Jaynes–Cummings–Hubbard model on the face-centred cubic lattice at filling 1/2

Each site of the infinite face-centred cubic lattice holds any number of photons a, and one two-level atom with lowering operator σ, so that n = a†a + σ†σ counts excitations. A site has 12 neighbours.
H = −Σ_⟨ij⟩ K_ij + Σ u_i, with K_ij = a_i†a_j + h.c. and u = 50σ†σ − 100(a†σ + σ†a).
Bound e, the lowest energy per site at mean density ⟨n⟩ = 1/2.

Bounds and percentage ranges are rounded outwards (lower ends down, upper ends up), and the tail's coefficients down. Gaps and other percentages come from the printed numbers.

Anderson's bound writes H as a sum of overlapping cluster Hamiltonians h, each at least its lowest level. A chemical potential handles the density: replacing u by v = u + 80n shifts e by 40. Each h conserves N = Σ n, so small N can be diagonalized (levels at or near the minimum are rounded down, to certified floors). For the tail of large N, h is bounded by a sum of one-site floors, since ±K_ij ≤ n_i + n_j, and a tangent to the lower polariton, 25 − √(625 + 10000n), gives u ≥ −32041/916 − (10000/229)n.
A bond has h = −K₁₂ + (1/12)(v₁ + v₂). On |σ, σ⟩, |a, σ⟩, |a, a⟩, |aσ, 0⟩, |a², 0⟩ (symmetrized) it is [65/3, −(25/3)√2, 0, 0, 0; −(25/3)√2, 35/2, −(25/3)√2, −1, 0; 0, −(25/3)√2, 40/3, 0, −2; 0, −1, 0, 35/2, −(25/3)√2; 0, 0, −2, −(25/3)√2, 40/3]. For N = 0…2 the lowest levels are 0, −0.4746, −0.218. For whole n the floor is 2.0276n − 2.915 ≥ 2n − 2.915 on each end, so h ≥ 2N − 5.83, which is at least 0.17 from N = 3 on. So e ≥ −40 + 6 × (−0.4746) ≥ −42.848.

Trial states bound e from above. The best Gutzwiller product of one-site states that was found has probabilities P(0), P(1), … ≈ 0.514, 0.473, 0.013, <0.001, … with |⟨a⟩| = 0.50 and |⟨σ⟩| = 0.34. From its unrounded amplitudes, on-site energy −38.484 and hopping −2.96 give e ≤ −41.444. Products of clusters of 2 sites, holding 1/12 of the bonds, give −41.448. Those of 3 sites, holding 1/6 of the bonds, give −41.451. Those of 4 sites, holding 1/4 of the bonds, give −41.455.

In the table, a cluster's bonds first have equal weights within a class, each with its share of its ends. Then each u, n and bond gets its own weight. The chemical potential is optimized for every entry. Sectors up to the listed N are certified one by one, on symmetric states, which hold the lowest level by Perron–Frobenius. A star is all the bonds at one site. A 4-clique is four mutually bonded sites, and also counts as two triangles on one bond. An asterisk means that the tail's floor is reached, so a higher N could do better. Gaps from the reweighted bounds to −41.455 are relative to T = 2.97, the size of the hopping energy in the cluster product.
clusters | sites | N ≤ | states in the largest sector | e ≥ (equal) | e ≥ (reweighted) | gap | seconds
bonds | 2 | 18 | 37 | −42.848 | −42.848 | 47% | 0.05
pairs of adjacent bonds | 3 | 5 | 56 | −42.124 | −42.124 | 23% | 0.1
triangles | 3 | 5 | 22 | −42.067 | −42.067 | 21% | 0.02
4-cliques | 4 | 6 | 48 | −42.051 | −42.051 | 20% | 0.07
two triangles on one bond | 4, 4, 4 | 8 | 421 | −42.058 | −42.051 | 20% | 1
stars | 13 | 22 | 249422 | −46.088* | −41.664* | 7.0% | 120

For the stars, leaving the weights of n or of u unoptimized gives −44.085 or −43.215. With all weights free, also making equivalent sites agree on every P(n) up to n = 4 gives −41.644. Thus −41.644 ≤ e ≤ −41.455, and the Gutzwiller bound is too high by 0.37% to 6.8% of T.

With the hopping scaled by s, using reweighted 4-cliques:
s | e ≥ | Gutzwiller e ≤
1/4 | −39.700 | −39.536
1/2 | −40.429 | −40.101
3/4 | −41.216 | −40.738
5/4 | −42.925 | −42.215
3/2 | −43.832 | −43.043
2 | −45.727 | −44.835
As e is concave in s, the true hopping energy at s = 1 is at least (−45.727 + 41.455)/1 = −4.272 and at most (−41.455 + 39.7)/0.75 = −2.34.